A ground-state mean from energy bounds: the cluster model in a field on a triangle

Each site has a spin ½ with Pauli matrices X, Y, Z, and a string is a product of these. Enclose ⟨O⟩ in any ground state, for
  (a) H = −2X₁Z₂Z₃ − 2Z₁X₂Z₃ − 2Z₁Z₂X₃ − X₁ − X₂ − X₃
    O = X₁ + X₂ + X₃
  (b) H = −X₁Z₂Z₃ − Z₁X₂Z₃ − Z₁Z₂X₃ − Y₁ − Y₂ − Y₃
    O = Z₁Z₂X₃
  (c) H = −4X₁Z₂Z₃ − 4Z₁X₂Z₃ − 4Z₁Z₂X₃ − Y₁ − Y₂ − Y₃
    O = X₁Z₂Z₃

Bounds are rounded outwards (lower ones down, upper ones up). Percentages come from the rounded numbers as printed.

(a) For an upper bound, take the state (unnormalized, with Z = 1 on ↑):
  3|↑↑↑⟩ + 2|↑↑↓⟩ + 2|↑↓↑⟩ − 2|↑↓↓⟩ + 2|↓↑↑⟩ − 2|↓↑↓⟩ − 2|↓↓↑⟩ − 3|↓↓↓⟩ on sites 1, 2 and 3, with ⟨X₁⟩ = ⟨X₂⟩ = ⟨X₃⟩ = 4/21, ⟨X₁Z₂Z₃⟩ = ⟨Z₁X₂Z₃⟩ = ⟨Z₁Z₂X₃⟩ = 20/21
This gives ⟨H⟩ = −2·(20/21) − 2·(20/21) − 2·(20/21) − 4/21 − 4/21 − 4/21 = −44/7 ≤ −6.2857.

If K = H + λO has ⟨K⟩ ≥ L in every state, then in a ground state λ⟨O⟩ is at least L minus the trial energy.

For λ = 1, K = −2X₁Z₂Z₃ − 2Z₁X₂Z₃ − 2Z₁Z₂X₃. On any set of mutually anticommuting strings P, Σ⟨P⟩² ≤ 1, because the operator Σ⟨P⟩P has the mean Σ⟨P⟩² and squares to that same number. These inequalities can be added with weights. The weighted sets
  1 × {Z₁Z₂X₃}
  1 × {Z₁X₂Z₃}
  1 × {X₁Z₂Z₃}
add up to ⟨X₁Z₂Z₃⟩² + ⟨Z₁X₂Z₃⟩² + ⟨Z₁Z₂X₃⟩² ≤ 3. By Cauchy–Schwarz, with each squared coupling divided by its coefficient in that sum,
  ⟨K⟩² ≤ 3·(4 + 4 + 4) = 36,
so ⟨O⟩ ≥ (−√36 + 44/7) ≥ 0.285.

For λ = −1, K = −2X₁Z₂Z₃ − 2Z₁X₂Z₃ − 2Z₁Z₂X₃ − 2X₁ − 2X₂ − 2X₃. The weighted sets
  1 × {Z₁Z₂X₃, X₁}
  1 × {Z₁X₂Z₃, X₃}
  1 × {X₁Z₂Z₃, X₂}
add up to ⟨X₁Z₂Z₃⟩² + ⟨Z₁X₂Z₃⟩² + ⟨Z₁Z₂X₃⟩² + ⟨X₁⟩² + ⟨X₂⟩² + ⟨X₃⟩² ≤ 3. By Cauchy–Schwarz,
  ⟨K⟩² ≤ 3·(4 + 4 + 4 + 4 + 4 + 4) = 72,
so ⟨O⟩ ≤ (√72 − 44/7) ≤ 2.200.

Hence 0.285 ≤ ⟨O⟩ ≤ 2.200, which is 32% of [−3, 3]. Numerically (uncertified) ⟨O⟩ ≈ 0.512.

(b) For an upper bound, take the state:
  3|↑↑↑⟩ + (2 + 2i)|↑↑↓⟩ + (2 + 2i)|↑↓↑⟩ − 3|↑↓↓⟩ + (2 + 2i)|↓↑↑⟩ − 3|↓↑↓⟩ − 3|↓↓↑⟩ + (−2 − 2i)|↓↓↓⟩ on sites 1, 2 and 3, with ⟨Y₁⟩ = ⟨Y₂⟩ = ⟨Y₃⟩ = ⟨X₁Z₂Z₃⟩ = ⟨Z₁X₂Z₃⟩ = ⟨Z₁Z₂X₃⟩ = 12/17
This gives ⟨H⟩ = −12/17 − 12/17 − 12/17 − 12/17 − 12/17 − 12/17 = −72/17 ≤ −4.2352.

For λ = 1/2, K = −X₁Z₂Z₃ − Z₁X₂Z₃ − (1/2)Z₁Z₂X₃ − Y₁ − Y₂ − Y₃. The weighted sets
  3 × {Z₁Z₂X₃, Y₁}
  1 × {Z₁X₂Z₃, Y₁}
  5 × {Z₁X₂Z₃, Y₂}
  1 × {X₁Z₂Z₃, Y₁}
  5 × {X₁Z₂Z₃, Y₃}
add up to 6⟨X₁Z₂Z₃⟩² + 6⟨Z₁X₂Z₃⟩² + 3⟨Z₁Z₂X₃⟩² + 5⟨Y₁⟩² + 5⟨Y₂⟩² + 5⟨Y₃⟩² ≤ 15. By Cauchy–Schwarz,
  ⟨K⟩² ≤ 15·(1/6 + 1/6 + (1/4)/3 + 1/5 + 1/5 + 1/5) = 61/4,
so ⟨O⟩ ≥ (−√(61/4) + 72/17)/(1/2) ≥ 0.660.

For λ = −1/2, K = −X₁Z₂Z₃ − Z₁X₂Z₃ − (3/2)Z₁Z₂X₃ − Y₁ − Y₂ − Y₃. The weighted sets
  6 × {Z₁Z₂X₃, Y₁}
  2 × {Z₁Z₂X₃, Y₂}
  4 × {Z₁X₂Z₃, Y₂}
  1 × {Z₁X₂Z₃, Y₃}
  5 × {X₁Z₂Z₃, Y₃}
add up to 5⟨X₁Z₂Z₃⟩² + 5⟨Z₁X₂Z₃⟩² + 8⟨Z₁Z₂X₃⟩² + 6⟨Y₁⟩² + 6⟨Y₂⟩² + 6⟨Y₃⟩² ≤ 18. By Cauchy–Schwarz,
  ⟨K⟩² ≤ 18·(1/5 + 1/5 + (9/4)/8 + 1/6 + 1/6 + 1/6) = 1701/80,
so ⟨O⟩ ≤ (√(1701/80) − 72/17)/(1/2) ≤ 0.752.

Hence 0.660 ≤ ⟨O⟩ ≤ 0.752, which is 4.6% of [−1, 1]. Numerically ⟨O⟩ ≈ 0.707.

(c) For an upper bound, take the state:
  4|↑↑↑⟩ + (4 + i)|↑↑↓⟩ + (4 + i)|↑↓↑⟩ − 4|↑↓↓⟩ + (4 + i)|↓↑↑⟩ − 4|↓↑↓⟩ − 4|↓↓↑⟩ + (−4 − i)|↓↓↓⟩ on sites 1, 2 and 3, with ⟨Y₁⟩ = ⟨Y₂⟩ = ⟨Y₃⟩ = 8/33, ⟨X₁Z₂Z₃⟩ = ⟨Z₁X₂Z₃⟩ = ⟨Z₁Z₂X₃⟩ = 32/33
This gives ⟨H⟩ = −4·(32/33) − 4·(32/33) − 4·(32/33) − 8/33 − 8/33 − 8/33 = −136/11 ≤ −12.3636.

For λ = 2, K = −2X₁Z₂Z₃ − 4Z₁X₂Z₃ − 4Z₁Z₂X₃ − Y₁ − Y₂ − Y₃. The weighted sets
  5 × {Z₁Z₂X₃, Y₁}
  1 × {Z₁Z₂X₃, Y₂}
  4 × {Z₁X₂Z₃, Y₂}
  2 × {Z₁X₂Z₃, Y₃}
  3 × {X₁Z₂Z₃, Y₃}
add up to 3⟨X₁Z₂Z₃⟩² + 6⟨Z₁X₂Z₃⟩² + 6⟨Z₁Z₂X₃⟩² + 5⟨Y₁⟩² + 5⟨Y₂⟩² + 5⟨Y₃⟩² ≤ 15. By Cauchy–Schwarz,
  ⟨K⟩² ≤ 15·(4/3 + 16/6 + 16/6 + 1/5 + 1/5 + 1/5) = 109,
so ⟨O⟩ ≥ (−√109 + 12.3636)/2 ≥ 0.961.

For λ = −3, K = −7X₁Z₂Z₃ − 4Z₁X₂Z₃ − 4Z₁Z₂X₃ − Y₁ − Y₂ − Y₃. The weighted sets
  4 × {Z₁Z₂X₃, Y₁}
  4 × {Z₁X₂Z₃, Y₂}
  1 × {X₁Z₂Z₃, Y₁}
  1 × {X₁Z₂Z₃, Y₂}
  5 × {X₁Z₂Z₃, Y₃}
add up to 7⟨X₁Z₂Z₃⟩² + 4⟨Z₁X₂Z₃⟩² + 4⟨Z₁Z₂X₃⟩² + 5⟨Y₁⟩² + 5⟨Y₂⟩² + 5⟨Y₃⟩² ≤ 15. By Cauchy–Schwarz,
  ⟨K⟩² ≤ 15·(49/7 + 16/4 + 16/4 + 1/5 + 1/5 + 1/5) = 234,
so ⟨O⟩ ≤ (√234 − 12.3636)/3 ≤ 0.978.

Hence 0.961 ≤ ⟨O⟩ ≤ 0.978, which is 0.85% of [−1, 1]. Numerically ⟨O⟩ ≈ 0.970.